Weighted clusters for the transverse-field Ising ferromagnet on the hyperoctagon lattice, h = 3

Spins 1/2 with Pauli matrices X, Y, Z sit on the infinite hyperoctagon lattice (the cubic three-coordinated net (10,3)-a). Its 3D cell has four sites (A1 to A4), and A3(0,1,0) is A3 shifted by (0,1,0) cells. Each cell's six bonds are equivalent, with J = −1: A1–A2, A1–A3(0,1,0), A1–A4(0,0,−1), A2–A3, A2–A4, A3–A4(1,0,0).
H = Σ J ZᵢZⱼ − h Σ Xᵢ counts each bond once, with h = 3. Bound the ground-state energy per site, e.

Bounds are rounded outwards (lower ones down, upper ones up), and a tiny safety margin can shift even round values. Unless stated otherwise, gaps and percentages come from the printed numbers.

Let z be the mean of ⟨ZZ⟩ over the bonds and x that of ⟨X⟩ over the sites. Then e = −1.5 z − 3x. A site's X term anticommutes with its half of its bonds, of norm 1.5. Their squares add, so e ≥ −√(3² + 1.5²) ≥ −3.3542.

Any state bounds e from above. These repeat a unit along the given cell vectors, perhaps with commuting or disjoint gates on top, so that interval arithmetic can evaluate them on the infinite lattice.
optimized unit | repeated by | e ≤
four unentangled spins | (1,0,0) (0,1,0) (0,0,1) | −3 + 10⁻⁶
four spins with 6 commuting gates exp(−iθSᶻSᶻ), one a bond, in local axes | (1,0,0) (0,1,0) (0,0,1) | −3.1194
one 16-site cluster | (1,1,2) (1,−1,0) (0,1,−1) | −3.0841
one 12-site cluster joined by three 4-site gates | (1,1,2) (1,0,0) (0,1,−1) | −3.1262

For Anderson's cluster bound, spread one cell's total couplings, −6 for z and −12 for x, over the matching terms in a cluster, to make an operator W. Averaged over its symmetry copies, ⟨W⟩ = 4e in the ground state, so e ≥ λ/4 for its lowest eigenvalue λ. The weights can be tuned, and other terms added with weights that cancel over equivalent places, since neither changes that average. These are six of 27 clusters tried with tuned weights, each the best trade-off of bound and simplicity in its size range, except V, picked as a weaker contrast:
I, A1 with its three neighbours: A1, A2, A3(0,1,0), A4(0,0,−1)
II, a bond with its four neighbours: A1, A2, A3, A4, A3(0,1,0), A4(0,0,−1)
III, A1 with its three neighbours and four further sites: A1, A2, A3(0,1,0), A4(0,0,−1), A2(0,1,0), A2(0,0,−1), A3(−1,0,−1), A4(1,1,0)
IV, A1 with its three neighbours and six further sites: A1, A2, A3(0,1,0), A4(0,0,−1), A3, A4, A2(0,1,0), A2(0,0,−1), A3(−1,0,−1), A4(1,1,0)
V, a decagon: A1, A2, A3, A4(1,0,0), A2(1,0,0), A1(1,0,0), A4(1,0,−1), A3(0,0,−1), A2(0,0,−1), A4(0,0,−1)
VI, A1 with its three neighbours and eight further sites: A1, A2, A3(0,1,0), A4(0,0,−1), A2(0,1,0), A2(0,0,−1), A3(−1,0,−1), A4(1,1,0), A3, A4, A2(1,1,0), A2(−1,0,−1)

The table has certified lower bounds on e, with the number of free weights in brackets. The gap is from a row's best bound to the best trial state's energy, relative to that energy's magnitude, 3.1262.
cluster | sites | bonds | equal weights | tuned weights | added pair terms | added three-site terms | gap | seconds
I | 4 | 3 | −3.2555 | −3.1772 (1) | none free | none free | 1.6% | <0.1
II | 6 | 5 | −3.2321 | −3.1536 (2) | −3.1470 (7) | −3.1470 (16) | 0.67% | 0.2
III | 8 | 7 | −3.2216 | −3.1453 (7) | −3.1339 (31) | −3.1338 (131) | 0.24% | 3
IV | 10 | 9 | −3.2157 | −3.1407 (3) | −3.1338 (11) | −3.1338 (49) | 0.24% | 1
V | 10 | 10 | −3.1907 | −3.1907 (4) | −3.1907 (20) | −3.1907 (90) | 2.1% | 0.7
VI | 12 | 11 | −3.2112 | −3.1393 (11) | −3.1317 (78) | not run | 0.18% | 31
On VI, tuned weights close 85% of the gap from −3.2112 and added pair terms 8.9%. The 8 sites of III beat the 10 of V by 0.0569.

Number the sites of III from 1 to 8. Each row's terms share its weight evenly.
for | terms | equal weight | mean in a ground state of that W | tuned weight
z | 1–2 | −6/7 | 0.300 | −1
z | 1–3, 1–4 | −12/7 | 0.323 | −3.1
z | 3–5, 4–6 | −12/7 | 0.298 | −1
z | 3–8, 4–7 | −12/7 | 0.298 | −0.9
x | 1 | −1.5 | 0.864 | −5.5
x | 2 | −1.5 | 0.952 | −0.3
x | 3, 4 | −3 | 0.871 | −5.6
x | 5, 6 | −3 | 0.953 | −0.3
x | 7, 8 | −3 | 0.953 | −0.3
Equal weights let x be 0.864 on site 1 but 0.953 on the equivalent site 7. Tuning gives these two terms the weights −5.5 and −0.15, and both means become 0.939 in a mixture of the tuned W's lowest states. With these rounded weights, interval Cholesky factorization proves W ≥ −12.5818, so e ≥ −3.1455. The table's −3.1453 comes from a separate certificate, with the weights tuned to seven decimals.

That optimum still tells apart operators that the lattice makes equivalent. Added terms equalize the sets (a), (b) and (c) in turn, each the best of up to four tried, using six of the 24 further free weights.
set | added terms | mean just before its turn | weight
(a) | Z₁Z₅, Z₁Z₆ | 0.098 | −0.1
(a) | Z₁Z₇, Z₁Z₈ | 0.098 | −0.1
(a) | Z₂Z₃, Z₂Z₄ | 0.147 | 0.1
(a) | Z₃Z₄ | 0.101 | −0.1
(a) | Z₅Z₈, Z₆Z₇ | 0.266 | 0.2
(b) | Y₂Y₅, Y₂Y₆ | −0.102 | −0.1
(b) | Y₄Y₈, Y₃Y₇ | −0.020 | 0.1
(c) | Y₂Y₇, Y₂Y₈ | −0.151 | −0.1
(c) | Y₄Y₅, Y₃Y₆ | −0.020 | 0.1
The nine earlier weights are now −0.9, −2.9, −1.1, −1.1, −5.3, −0.1, −6.2, −0.2, −0.2. With this rounding, W ≥ −12.5450, so e ≥ −3.1363, a gain of 0.0092. With unrounded weights, the three steps bring 67%, 12% and 21% of the gain. The table's −3.1339 comes from a separate certificate, with all 31 free weights tuned to seven decimals.

The best lower bound is the table's entry for VI with added pair terms, whose certificate isn't printed. So −3.1317 ≤ e ≤ −3.1262, which is 0.1262 to 0.1317 below the unentangled state's −3. Quantum Monte Carlo on 864 sites at temperature 1/10 gives an uncertified −3.1268 ± 0.0006.
uncertified mean | optimum of cluster VI | best trial state | difference × coefficient in e
z | 0.1903 | 0.1696 | 0.0311
x | 0.9488 | 0.9573 | −0.0255
The last column adds up to 0.0056, which differs from cluster VI's gap of 0.0055 owing to rounding.

Retuning cluster IV, without added terms, at other values of h gives these bounds, beside its uncertified means:
h | e ≥ | z | x
0 | −1.5001 | 1.00 | 0.00
1 | −1.6701 | 0.88 | 0.35
2 | −2.2453 | 0.42 | 0.80
4 | −4.1011 | 0.14 | 0.97
5 | −5.0792 | 0.11 | 0.98
7 | −7.0555 | 0.08 | 0.99
Used as a trial state at another h, the original ground state has energy e + (−x)(h − 3), which can't be below that row's bound. Since e ≤ −3.1262, h = 4 gives x ≤ (−4.1011 + 3.1262)/(−1) ≤ 0.975 and h = 2 gives x ≥ (−2.2453 + 3.1262)/1 ≥ 0.880.